An atom without the Pauli principle: 22 bosons around a charge 33

In atomic units and in the continuum, 22 bosons of unit mass around a fixed charge 33 have H = Σ (pᵢ²/2 − 33/rᵢ) + Σ 1/rᵢⱼ, with 231 pairs. Bound the lowest energy E.

Final and intermediate bounds are rounded outwards (lower ones down, upper ones up), with their coefficients rounded in the safe direction. Gaps and percentages come from the printed numbers.

1. No repulsion. All 22 can be in 1s, so E ≥ −22·33²/2 = −11979.

2. Pair projections. Let Pᵢ project particle i on e^(−33r), outside which its energy is at least −1089/8. Two particles in e^(−33r) have ⟨r₁₂⟩ = 35/528, so by Cauchy–Schwarz 1/rᵢⱼ ≥ (528/35)PᵢPⱼ. With n = Σ Pᵢ,
H ≥ −11979/4 − 3267n/8 + (264/35)n(n − 1).
Raising n lowers this while n < 3465/128, so the worst n is 22: E ≥ −11979/4 − 35937/4 + 3484.8 ≥ −8495.

3. Onsager's inequality with a fitted potential. The kernel (1 − e^(−μr))/r < 1/r is positive definite, and completing its square about a potential u(r)/r with u(0) = 0 gives Σ 1/rᵢⱼ ≥ Σ u(rᵢ)/rᵢ − ½∫(u′² + u″²/μ²)dr − 11μ. Choose a positive orbital φ with the cusp 33, and read off the Φ = u/r that makes it the ground state of p²/2 − 33/r + Φ. The rows are at and near φ's optimized power.
For φ = y^0.5·e^(−24r) with y = 1/(1 + 18r), the level is −288 and Φ = 378y + 121.5y². Then u′ = 256.5y² + 243y³, u″ = −18(513y³ + 729y⁴) and dr = −dy/(18y²), so
∫u′² = (256.5²/3 + 256.5·121.5 + 0.8·121.5²)/18 ≤ 3606, ∫u″² = 18·(0.8·256.5² + 4·256.5·121.5 + 36·121.5²/7) ≤ 4558000,
and μ = 70 gives E ≥ −22·288 − 3606/2 − 4558000/(2·70²) − 770 ≥ −9375.
For φ = y·e^(−21r) with y = 1/(1 + 12r), the level is −220.5 and Φ = 396y + 144y². Then u′ = 252y² + 288y³, u″ = −12(504y³ + 864y⁴) and dr = −dy/(12y²), so
∫u′² = (252²/3 + 252·144 + 0.8·144²)/12 ≤ 6171, ∫u″² = 12·(0.8·252² + 4·252·144 + 36·144²/7) ≤ 3632000,
and μ = 70 gives E ≥ −22·220.5 − 6171/2 − 3632000/(2·70²) − 770 ≥ −9078.
For φ = y²·e^(−17r) with y = 1/(1 + 8r), the level is −144.5 and Φ = 400y + 192y². Then u′ = 208y² + 384y³, u″ = −8(416y³ + 1152y⁴) and dr = −dy/(8y²), so
∫u′² = (208²/3 + 208·192 + 0.8·192²)/8 ≤ 10490, ∫u″² = 8·(0.8·208² + 4·208·192 + 36·192²/7) ≤ 3072000,
and μ = 70 gives E ≥ −22·144.5 − 10490/2 − 3072000/(2·70²) − 770 ≥ −9508.

4. A trial state. All 22 in e^(−ζr), where ⟨1/r₁₂⟩ = 5ζ/8, have ⟨H⟩ = 11ζ² − 726ζ + 1155ζ/8. At ζ = 423/16, E ≤ −22·(423/16)²/2 ≤ −7688.

Result: −8495 ≤ E ≤ −7688. Relative to the trial energy's rise above step 1, 4291, the gaps are 18.8% (pair projections) and 32.4% (Onsager, fitted orbital). The best product state has −7758 (uncertified), 737 above the lower bound and 70 below the upper. For the power 1, the terms in μ come to about 1141, or 82.1% of that bound's gap of 1390.

Second case. 22 bosons of unit mass around a fixed charge 44 have H = Σ (pᵢ²/2 − 44/rᵢ) + Σ 1/rᵢⱼ, with 231 pairs.

1. No repulsion. All 22 can be in 1s, so E ≥ −22·44²/2 = −21296.

2. Pair projections. Let Pᵢ project particle i on e^(−44r), outside which its energy is at least −242. Two particles in e^(−44r) have ⟨r₁₂⟩ = 35/704, so by Cauchy–Schwarz 1/rᵢⱼ ≥ (704/35)PᵢPⱼ. With n = Σ Pᵢ,
H ≥ −5324 − 726n + (352/35)n(n − 1).
Raising n lowers this while n < 1155/32, so the worst n is 22: E ≥ −5324 − 15972 + 4646.4 ≥ −16650.

3. Hulthén screening. With v = δ/(e^(δr) − 1), 22 bosons in the potential −44v have at least S = −11(44 − δ/2)² = −21296 + 484δ − 11δ²/4. A cloud with potential Q(1/r − v) turns p²/2 − 44/r into Q/44 of the screened operator plus 1 − Q/44 of the bare one, and each is filled separately. The kernel w = 1/r − v has a positive Fourier transform (Mathieu's inequality), and w(0) = δ/2. So the w-energy of 22 unit charges and a central −Q, self-energies included, isn't negative: Σ 1/rᵢⱼ ≥ QΣ w(rᵢ) − (22 + Q²)δ/4. The rows show the best Q from a scan of integers, and a few others.
Q = 11: E ≥ (1/4)S − (3/4)·21296 − (22/4 + 121/4)δ ≥ −21296 + 85.25δ − 0.6875δ², at least −18654 for δ = 62.
Q = 15: E ≥ (15/44)S − (29/44)·21296 − (22/4 + 225/4)δ ≥ −21296 + 103.2δ − 0.9375δ², at least −18456 for δ = 55.
Q = 22: E ≥ (1/2)S − (1/2)·21296 − (22/4 + 484/4)δ ≥ −21296 + 115.5δ − 1.375δ², at least −18871 for δ = 42.

4. Onsager's inequality with a fitted potential. The kernel (1 − e^(−μr))/r < 1/r is positive definite, and completing its square about a potential u(r)/r with u(0) = 0 gives Σ 1/rᵢⱼ ≥ Σ u(rᵢ)/rᵢ − ½∫(u′² + u″²/μ²)dr − 11μ.
For φ = y^0.3·e^(−35r) with y = 1/(1 + 30r), the level is −612.5 and Φ = 585y + 175.5y². Then u′ = 409.5y² + 351y³, u″ = −30(819y³ + 1053y⁴) and dr = −dy/(30y²), so
∫u′² = (409.5²/3 + 409.5·175.5 + 0.8·175.5²)/30 ≤ 5081, ∫u″² = 30·(0.8·409.5² + 4·409.5·175.5 + 36·175.5²/7) ≤ 17410000,
and μ = 120 gives E ≥ −22·612.5 − 5081/2 − 17410000/(2·120²) − 1320 ≥ −17941.
For φ = y^0.7·e^(−32.1r) with y = 1/(1 + 17r), the level is −515.205 and Φ = 584.29y + 171.955y². Then u′ = 412.335y² + 343.91y³, u″ = −17(824.67y³ + 1031.73y⁴) and dr = −dy/(17y²), so
∫u′² = (412.335²/3 + 412.335·171.955 + 0.8·171.955²)/17 ≤ 8896, ∫u″² = 17·(0.8·412.335² + 4·412.335·171.955 + 36·171.955²/7) ≤ 9719000,
and μ = 100 gives E ≥ −22·515.205 − 8896/2 − 9719000/(2·100²) − 1100 ≥ −17369.
For φ = y·e^(−31r) with y = 1/(1 + 13r), the level is −480.5 and Φ = 572y + 169y². Then u′ = 403y² + 338y³, u″ = −13(806y³ + 1014y⁴) and dr = −dy/(13y²), so
∫u′² = (403²/3 + 403·169 + 0.8·169²)/13 ≤ 11170, ∫u″² = 13·(0.8·403² + 4·403·169 + 36·169²/7) ≤ 7141000,
and μ = 90 gives E ≥ −22·480.5 − 11170/2 − 7141000/(2·90²) − 990 ≥ −17587.

5. A trial state. All 22 in e^(−ζr), where ⟨1/r₁₂⟩ = 5ζ/8, have ⟨H⟩ = 11ζ² − 968ζ + 1155ζ/8. At ζ = 599/16, E ≤ −22·(599/16)²/2 ≤ −15417.

Result: −16650 ≤ E ≤ −15417. Relative to the trial energy's rise above step 1, 5879, the gaps are 21.0% (pair projections), 51.7% (Onsager, Hulthén cloud) and 33.2% (Onsager, fitted orbital). The best product state has −15485 (uncertified). For the power 0.7, the terms in μ come to about 1586, or 81.25% of that bound's gap of 1952.

Third case. 22 bosons of unit mass around a fixed charge 66 have H = Σ (pᵢ²/2 − 66/rᵢ) + Σ 1/rᵢⱼ, with 231 pairs.

1. No repulsion. All 22 can be in 1s, so E ≥ −22·66²/2 ≥ −47920.

2. Pair projections. Let Pᵢ project particle i on e^(−66r), outside which its energy is at least −1089/2. Two particles in e^(−66r) have ⟨r₁₂⟩ = 35/1056, so by Cauchy–Schwarz 1/rᵢⱼ ≥ (1056/35)PᵢPⱼ. With n = Σ Pᵢ,
H ≥ −11979 − 3267n/2 + (528/35)n(n − 1).
Raising n lowers this while n < 3465/64, so the worst n is 22: E ≥ −11979 − 35937 + 6969.6 ≥ −40950.

3. Onsager's inequality with a fitted potential. The kernel (1 − e^(−μr))/r < 1/r is positive definite, and completing its square about a potential u(r)/r with u(0) = 0 gives Σ 1/rᵢⱼ ≥ Σ u(rᵢ)/rᵢ − ½∫(u′² + u″²/μ²)dr − 11μ.
For φ = y^0.2·e^(−57.2r) with y = 1/(1 + 44r), the level is −1635.92 and Φ = 890.56y + 232.32y². Then u′ = 658.24y² + 464.64y³, u″ = −44(1316.48y³ + 1393.92y⁴) and dr = −dy/(44y²), so
∫u′² = (658.24²/3 + 658.24·232.32 + 0.8·232.32²)/44 ≤ 7740, ∫u″² = 44·(0.8·658.24² + 4·658.24·232.32 + 36·232.32²/7) ≤ 54380000,
and μ = 170 gives E ≥ −22·1635.92 − 7740/2 − 54380000/(2·170²) − 1870 ≥ −42680.
For φ = y^0.4·e^(−54.8r) with y = 1/(1 + 28r), the level is −1501.52 and Φ = 927.36y + 219.52y². Then u′ = 707.84y² + 439.04y³, u″ = −28(1415.68y³ + 1317.12y⁴) and dr = −dy/(28y²), so
∫u′² = (707.84²/3 + 707.84·219.52 + 0.8·219.52²)/28 ≤ 12900, ∫u″² = 28·(0.8·707.84² + 4·707.84·219.52 + 36·219.52²/7) ≤ 35570000,
and μ = 150 gives E ≥ −22·1501.52 − 12900/2 − 35570000/(2·150²) − 1650 ≥ −41930.
For φ = y^0.8·e^(−53.2r) with y = 1/(1 + 16r), the level is −1415.12 and Φ = 885.76y + 184.32y². Then u′ = 701.44y² + 368.64y³, u″ = −16(1402.88y³ + 1105.92y⁴) and dr = −dy/(16y²), so
∫u′² = (701.44²/3 + 701.44·184.32 + 0.8·184.32²)/16 ≤ 20030, ∫u″² = 16·(0.8·701.44² + 4·701.44·184.32 + 36·184.32²/7) ≤ 17370000,
and μ = 120 gives E ≥ −22·1415.12 − 20030/2 − 17370000/(2·120²) − 1320 ≥ −43080.

4. A trial state. All 22 in e^(−ζr), where ⟨1/r₁₂⟩ = 5ζ/8, have ⟨H⟩ = 11ζ² − 1452ζ + 1155ζ/8. At ζ = 951/16, E ≤ −22·(951/16)²/2 ≤ −38860.

Result: −40950 ≤ E ≤ −38860. Relative to the trial energy's rise above step 1, 9060, the gaps are 23.1% (pair projections) and 33.9% (Onsager, fitted orbital). The best product state has −38930 (uncertified). For the power 0.4, the terms in μ come to about 2440, or 79.5% of that bound's gap of 3070.